The vertical singlet–triplet gap of acridone, by partitioning

Acridone, C₁₃H₉NO, has the SMILES O=c1c2ccccc2[nH]c2ccccc12, whose order numbers its heavy atoms. It is held planar, with these (y, z) in Å and their images under y → −y: O1 (0, 2.75), C2 (0, 1.51), C3 (1.25, 0.73), C4 (2.50, 1.38), C5 (3.68, 0.66), C6 (3.64, −0.75), C7 (2.42, −1.42), C8 (1.22, −0.69), N9 (0, −1.34). Hydrogens lie on the outer bisectors, with C–H = 1.09 Å and N–H = 1.01 Å. Ĥ is the Coulomb Hamiltonian of 8 of its 16 valence π electrons (94 electrons in all are frozen) in 8 orbitals: π₅² π₆² π₇² π₈² of Hartree–Fock (RHF) in 6-31G, and the lowest 4 of the 7 virtual π combinations closest to the STO-3G space. Its rounded integrals define a finite-basis problem, not the continuum one. Energies are in mEh, with totals counted from E(RHF) = −626.641 Eh. The Fock levels are π₅ −356 (15% each on C14 and C4), π₆ −351 (17% on O1), π₇ −343 (17% each on C15 and C3), π₈ −288 (21% on N9), π₉ 137 (21% on C2), π₁₀ 194 (16% each on C10 and C8), π₁₁ 221 (17% each on C14 and C4) and π₁₂ 254 (15% each on C10 and C8). Percentages are uncertified weights of orbitals on atoms and, below, of vectors in excitations i → a of the RHF determinant (only the largest are listed). The active orbitals are then relaxed to minimize the mean energy of the two states below (CASSCF), and keep their names.

Bound G = E(triplet) − E(singlet) between the lowest states of each spin in these orbitals (labels in C₂v), from growing sets of perturbatively selected configurations. Bounds are rounded outwards. Widths are taken from the printed bounds; other table entries, intermediate steps and diagnostics use unrounded values.

As an exception, the bounds on G come from the printed bounds on the two energies. The Ritz bound U is rounded up.

Each set starts from the heaviest configuration in its spin's lowest state, as found by an untimed diagonalization. The kept configurations give a Ritz bound U, with residual r. Replacing Ĥ's block among the others by anything smaller gives a lower bound, as a small Schur complement. Two choices are a flat floor q, and a scaled diagonal U + κ(D − U), with D each configuration's mean energy. The best q and κ are found from that whole block, and proved by Cholesky factorizations. For small r, the scaled bound is usually about U − e₂/κ, where e₂ = Σr²/(D − U) is the second-order correction.

The singlet (900 ¹A₁ states) starts from RHF's occupations. Its largest second-order terms are 4.63 (π₅ π₇ → π₁₀ π₁₁), 4.48 (π₇ π₈ → π₉ π₁₀) and 3.05 (π₅ π₈ → π₁₀ π₁₂). With a residual norm of 197.19 and q = 149, the flat bound is 75.00 − √(74.00² + 197.19²) ≈ −135.7.
kept | ms | U | ‖r‖ | q | flat bound | e₂ | κ | scaled bound | state that limits κ
1 | 220 | 1.1 | 197 | 149 | −135.7 | 61.1 | 0.41 | −104.7 | 31% π₈ → π₉
5 | 220 | −7.6 | 180 | 153 | −125.5 | 49.5 | 0.43 | −96.2 | 22% π₈ → π₉
21 | 250 | −29.9 | 144 | 161 | −114.8 | 28.7 | 0.49 | −84.4 | 44% π₈ → π₉
67 | 210 | −56.0 | 71.5 | 170 | −85.2 | 4.57 | 0.54 | −65.8 | 38% π₈ → π₉
175 | 240 | −59.3 | 47.9 | 191 | −138.0 | 1.85 | 0.61 | −62.8 | 53% π₈ → π₉
406 | 460 | −61.09 | 22.1 | 626 | −61.88 | 0.370 | 0.67 | −61.69 | 6.3% π₅ π₆ π₇ → π₉² π₁₂
With 175 kept, the scaled bound is 1.3 under the uncertified −61.496, and the flat one 77. Plain U − e₂ is no bound: with 1 kept it gives −60.0, above that −61.496.

The triplet (1168 ³A₁ states) starts from π₈ → π₉. Left outside is a state that is 46% π₆ → π₉, too low for a useful κ. With a residual norm of 176.35 and q = 110, the flat bound is 140.89 − √(30.89² + 176.35²) ≈ −38.2.
kept | ms | U | ‖r‖ | q | flat bound | e₂ | κ | scaled bound | state that limits κ
1 | 240 | 171.8 | 176 | 110 | −38.2 | – | – | – | 46% π₆ → π₉
6 | 480 | 146.8 | 164 | 214 | 9.8 | 43.6 | 0.30 | 50.1 | 69% π₈ → π₁₂
29 | 470 | 137.1 | 148 | 291 | 28.6 | 34.6 | 0.39 | 60.1 | 8.8% π₅ π₈ → π₉ π₁₁
81 | 450 | 121.1 | 110 | 364 | 46.9 | 17.9 | 0.47 | 69.3 | 20% π₆ π₈ → π₉ π₁₂
221 | 480 | 104.5 | 68.1 | 459 | 81.6 | 4.98 | 0.59 | 91.4 | 3.0% π₅² π₆ → π₁₀ π₁₁ π₁₂
526 | 910 | 99.3 | 40.4 | 551 | 94.6 | 1.44 | 0.65 | 96.6 | 3.6% π₅ π₆ π₇ π₈ → π₉² π₁₂²
With 221 kept, the scaled bound is 6.2 under the uncertified 97.600, and the flat one 16. Plain U − e₂ is no bound: with 6 kept it gives 103.2, above that 97.600. Ignoring the signs outside the kept 221, as Gershgorin's discs do, would cut κ from 0.59 to −0.90.

Factorizations show that no other symmetry of either spin in this space falls below its bound. Row by row, with the better lower bound, G lies in [−39.3, 276.5], [57.7, 243.0], [90.0, 221.5], [125.3, 186.9], [150.7, 167.3] and [157.69, 160.99]. The last is [4.290, 4.381] eV, with a width of 2.1% of the uncertified |G| = 159.1 mEh. In this space the singlet is lower, as row 2 is the first to show.